Frustrating spins 1/2 on an 11-site fragment of the triangular lattice

All 11 sites have spin s = 1/2. H = Σ J Sᵢ·Sⱼ over 17 bonds:
J = 1 on 1–4, 2–7, 3–4, 4–9, 5–9, 5–10, 6–10, 6–11, 7–8, 7–11
J = x on 1–3, 2–8, 4–5, 5–6, 6–7, 9–10, 10–11
As x rises from 0, bound the first point x* at which the ground state's total spin changes.

Bounds are rounded outwards (lower ones down, upper ones up), and the intercepts and slopes of the states' lines are rounded up. Percentages come from the printed bounds.

Write H = A + xB. For x ≤ 0, Lieb–Mattis applies to the sublattices {1,2,3,8,9,10,11} and {4,5,6,7}, of spins 7×1/2 = 7/2 and 4×1/2 = 2, so S = 3/2. Let E be the lowest energy with S = 3/2, and F that of the other 5 sectors. Certified diagonalization (<0.1 s) gives, at x = 0:
S | multiplets | energy ≥ | slope ⟨B⟩ ≤
1/2 | 132 | −4.178 | 1.289
3/2 | 165 | −4.254 | 1.377
5/2 | 110 | −3.376 | 1.071
7/2 | 44 | −1.729 | 1.349
9/2 | 10 | 0.368 | 1.663
The one sector left out has energy ≥ 2.499.

Split B into solvable pieces, with S(…) summing spins:
  0.5 S₅·S(4,6) ≥ −0.5×(1/2)×(1 + 1) = −0.5; likewise S₆·S(5,7)
  S₁₀·S(9,11) ≥ −(1/2)×(1 + 1) = −1
  S₁·S₃ ≥ −(1/2)×(1/2 + 1) = −0.75; likewise S₂·S₈
  0.5 S₄·S₅ ≥ −0.5×(1/2)×(1/2 + 1) = −0.375; likewise S₆·S₇
Pairs in several pieces get their full J: 2×0.5 = 1 on 4–5, 5–6 (and pairs equivalent by symmetry). So B ≥ −2×0.5 − 1 − 2×0.75 − 2×0.375 = −4.25. By Weyl, F ≥ −4.178 − 4.25x while E's state at x = 0 gives E ≤ −4.253 + 1.377x, so x* ≥ 0.075/5.627 ≥ 0.0133.

E and F are concave, so they lie above their chords and below their states' lines ⟨A⟩ + x⟨B⟩. The spin holds while one of E's lines is under F's chords, and has changed once one of F's lines is under E's chords. A coarse scan first finds the spin changed at x = 1, so start there.
x = 1: E ≥ −3.875 with line −2.651 − 1.222x, and F ≥ −4.372 (S = 1/2) with line −1.263 − 3.107x.
  −4.253 + 1.377x minus F's chord is −0.075 at 0 and 1.496 at 1, so x* ≥ 1×0.075/1.571 ≥ 0.047.
  −1.263 − 3.107x minus E's chord is 2.991 at 0 and −0.495 at 1, so x* ≤ 1×2.991/3.486 ≤ 0.86.
x = 0.5: E ≥ −3.621 with line −4.179 + 1.12x, and F ≥ −3.6 (S = 1/2) with line −4.075 + 0.953x.
  [0, 0.5] is safe: at worst, where two of E's lines meet at 0.074/0.257, −3.856 < −3.846.
  −4.179 + 1.12x minus F's chord is −0.019 at 0.5 and 1.313 at 1, so x* ≥ 0.5 + 0.5×0.019/1.332 ≥ 0.50.
  −1.263 − 3.107x minus E's chord is 0.8045 at 0.5 and −0.495 at 1, so x* ≤ 0.5 + 0.5×0.8045/1.2995 ≤ 0.81.
x = 0.7: E ≥ −3.565 with line −3.017 − 0.781x, and F ≥ −3.703 (S = 1/2) with line −2.735 − 1.382x.
  −4.179 + 1.12x minus F's chord is −0.019 at 0.5 and 0.308 at 0.7, so x* ≥ 0.5 + 0.2×0.019/0.327 ≥ 0.51.
  −2.735 − 1.382x minus E's chord is 0.195 at 0.5 and −0.1374 at 0.7, so x* ≤ 0.5 + 0.2×0.195/0.3324 ≤ 0.62.
x = 0.55: E ≥ −3.566 with line −4.157 + 1.077x, and F ≥ −3.557 (S = 1/2) with line −3.244 − 0.566x.
  [0.5, 0.55] is safe: at worst, at 0.55, −3.564 < −3.557.
  −4.157 + 1.077x minus F's chord is −0.00765 at 0.55 and 0.2999 at 0.7, so x* ≥ 0.55 + 0.15×0.00765/0.30755 ≥ 0.553.
  −3.244 − 0.566x minus E's chord is 0.0107 at 0.55 and −0.0752 at 0.7, so x* ≤ 0.55 + 0.15×0.0107/0.0859 ≤ 0.569.
x = 0.58: E ≥ −3.5333 with line −4.1411 + 1.0481x, and F ≥ −3.5756 (S = 1/2) with line −3.1548 − 0.7253x.
  −4.1411 + 1.0481x minus F's chord is −0.007645 at 0.55 and 0.042398 at 0.58, so x* ≥ 0.55 + 0.03×0.007645/0.050043 ≥ 0.5545.
  −3.244 − 0.566x minus E's chord is 0.0107 at 0.55 and −0.03898 at 0.58, so x* ≤ 0.55 + 0.03×0.0107/0.04968 ≤ 0.5565.
x = 0.555: E ≥ −3.5598 with line −4.1546 + 1.0719x, and F ≥ −3.5592 (S = 1/2) with line −3.2304 − 0.5921x.
  [0.55, 0.555] is safe: at worst, at 0.555, −3.5596 < −3.5592.
  −4.1546 + 1.0719x minus F's chord is −0.0004955 at 0.555 and 0.042702 at 0.58, so x* ≥ 0.555 + 0.025×0.0004955/0.0431975 ≥ 0.5552.
  −3.2304 − 0.5921x minus E's chord is 0.0007845 at 0.555 and −0.040518 at 0.58, so x* ≤ 0.555 + 0.025×0.0007845/0.0413025 ≤ 0.5555.

So 0.5552 ≤ x* ≤ 0.5555. The width is 0.054% of the lower end, and Weyl's bound reached 2.4% of that end. To first order in x, S = 1/2 would cross at (−4.178 + 4.254)/(1.377 − 1.289) ≈ 0.864. Classical spins start to cant near 0.268. Further diagonalization finds a ground state with S = 1/2 at x = 0.557, 1, 1.5, 2, 3, 5 and 10.